²³Na in the p1/2–s1/2–d5/2 shell model with a surface delta force

²³Na is modelled as five protons and six neutrons outside an inert ¹²C core, in the finite basis of the orbits 0p1/2, 1s1/2 and 0d5/2 at ε = 0, 3.1 and 3.9 MeV. They interact only through the surface delta force −4πA δ(Ω₁₂), with all radial integrals set to 1 and A = 0.8 MeV. Bound the ground-state energy E, the lowest of 6,338 levels.

After allowing for any numerical error, bounds are rounded outwards (lower ones down, upper ones up). Gaps come from the printed numbers, and each set of other percentages is rounded to sum to 100%, counting any unlisted rest.

Diagonal elements of the interaction V, in MeV:
p1/2–p1/2, J = 0, 1: −0.80, −0.80
p1/2–s1/2, J = 0, 1: −1.60, −1.07 (T = 0) and 0, −0.53 (T = 1)
p1/2–d5/2, J = 2, 3: −1.60, −0.91 (T = 0) and 0, −0.69 (T = 1)
s1/2–s1/2, J = 0, 1: −0.80, −0.80
s1/2–d5/2, J = 2, 3: −0.64, −1.60 (T = 0) and −0.96, 0 (T = 1)
d5/2–d5/2, J = 0…5: −2.40, −1.30, −0.55, −0.73, −0.23, −1.14
Between J = 0 pairs in p1/2, s1/2, d5/2, V ≈ [−0.80, −0.80, −1.39; −0.80, −0.80, −1.39; −1.39, −1.39, −2.40].

Average over all determinants of protons (p1/2)² (s1/2)² (d5/2)¹, neutrons (p1/2)² (s1/2)² (d5/2)². Pair counts times means of the unrounded V, isospin 0 then 1, are 3·(−0.80000) + 3·(−0.80000) for p1/2–p1/2, 4·(−1.20000) + 12·(−0.40000) for p1/2–s1/2, 3·(−1.20000) + 9·(−0.40000) for p1/2–d5/2, 3·(−0.80000) + 3·(−0.80000) for s1/2–s1/2, 3·(−1.20000) + 9·(−0.40000) for s1/2–d5/2 and (7/6)·(−1.02857) + (11/6)·(−0.48000) for d5/2–d5/2. With Σε = 24.1, this centroid gives E ≤ −11.57.

H is the sum over 55 pairs of V + (ε₁ + ε₂)/10, whose lowest eigenvalues, with their (J, T), are at least −3.434 (0⁺, 1), −1.800 (1⁺, 0), −1.590 (3⁺, 0) and −1.291 (0⁻, 0). So E ≥ 55·(−3.434) ≥ −188.87. By Sasaki's bound one pair state holds at most (11 − 1)/2 = 5 pairs, so filling the multiplets gives E ≥ 15·(−3.434) + 15·(−1.800) + 25·(−1.590) ≥ −118.26.

Minimizing ⟨H⟩ over two-body density matrices that obey necessary conditions gives a lower bound. Coupled to good angular momentum, the matrix has 30 entries, with ⟨T²⟩ ≥ 3/4. D, Q and G require ⟨O†O⟩ ≥ 0 for O = aa, a†a† and a†a, and T1 and T2 require ⟨O†O + OO†⟩ ≥ 0 for a†a†a† and a†a†a, in blocks labelled by the rank, parity and isospin of O. Where a row's optimum clearly violates a block not yet imposed, one is named.
conditions | blocks, largest size | E ≥ | gap | violated eigenvalue | time
D | 16, 3 | −188.84 | 2176% | G(1⁺, 0): −6.7 | 20 ms
DQ | 32, 3 | −124.58 | 1351% | G(1⁺, 0): −3.5 | 40 ms
DG | 36, 3 | −27.47 | 104% | Q(1⁺, 0): −0.18 | 40 ms
DQG | 52, 3 | −26.71 | 94% | T2(3/2⁺, 1/2): −0.27 | 50 ms
+T1 | 75, 8 | −24.25 | 63% | T2(3/2⁺, 1/2): −0.14 | 90 ms
+T2 | 102, 24 | −22.39 | 39% | – | 0.2 s
From above, Hartree–Fock (0.1 s) gives −16.55 and diagonalization in the better parity sector (3,188 states, 0.3 s) gives −19.36. So −22.39 ≤ E ≤ −19.36 MeV, with the lower bound from the +T2 row, whose own certificate isn't printed. Gaps to that upper bound are shares of 7.79 MeV, the trial state's gain below the centroid.

In the trial state, the DQG certificate's squares make up its gap of 7.35 MeV (G 85%, D 12%, Q 3%). Of its 20 G blocks, these matter most. Listed, from unrounded values, are the lowest eigenvalue at the DQ optimum, the MeV lost if the block is dropped, its squares' value in the trial state, and the main transitions in its leading square.
block | eigenvalue | loss | value | transitions
(1⁺, 0) | −3.47 | 4.5 | 0.79 | 90% d5/2→d5/2, 9% p1/2→p1/2
(3⁺, 0) | −3.47 | 4.3 | 1.06 | 41% d5/2→s1/2, 31% d5/2→d5/2, 28% s1/2→d5/2
(1⁺, 1) | −0.83 | 1.6 | 1.05 | 48% d5/2→d5/2, 26% p1/2→p1/2, 26% s1/2→s1/2
(3⁺, 1) | −0.83 | 1.4 | 1.99 | 40% d5/2→s1/2, 30% s1/2→d5/2, 30% d5/2→d5/2
(3⁻, 0) | −2.75 | 0.69 | 0.36 | 81% d5/2→p1/2, 19% p1/2→d5/2
(0⁻, 1) | −0.62 | 0.22 | 0.10 | 88% s1/2→p1/2, 12% p1/2→s1/2
(1⁻, 0) | −2.62 | 0.19 | 0.06 | 81% s1/2→p1/2, 19% p1/2→s1/2
(0⁺, 1) | 1.15 | 0.12 | 0.25 | 52% d5/2→d5/2, 45% p1/2→p1/2

The orbits' occupations (uncertified), and the number of pairs in the fullest J = 0 isotriplet, with I the total spin:
optimum | p1/2 | s1/2 | d5/2 | pairs | ⟨I²⟩
DQ | 2.74 | 2.21 | 6.05 | 36.24 | −380.6
DQG | 3.54 | 2.07 | 5.39 | 3.65 | 0.0
+T1 | 3.62 | 2.35 | 5.04 | 3.64 | 0.0
+T2 | 3.72 | 2.66 | 4.62 | 3.21 | 0.4
Hartree–Fock | 4.00 | 1.77 | 5.23 | 3.00 | 18.9
diagonalization | 3.82 | 2.40 | 4.78 | 3.01 | 8.8
The +T2 optimum is still no state, as an odd number of nucleons has ⟨I²⟩ ≥ 3/4.

The lowest level of each of these spins, with the same H, has these two lower bounds and upper bound:
I | DQG | +T2 | E ≤
1/2 | −26.68 | −22.38 | −19.09
3/2 | −26.55 | −22.11 | −19.10
5/2 | −26.31 | −21.61 | −19.36
7/2 | −25.95 | −20.85 | −18.12
9/2 | −25.42 | −19.82 | −16.81
11/2 | −24.70 | −18.50 | −15.41
13/2 | −23.78 | −16.89 | −15.23
These figures can't order I = 1/2, 3/2, 7/2 or 9/2 against I = 5/2. Above the I = 5/2 level, I = 11/2 lies at 0.86 to 6.20 and I = 13/2 lies at 2.47 to 6.38 MeV.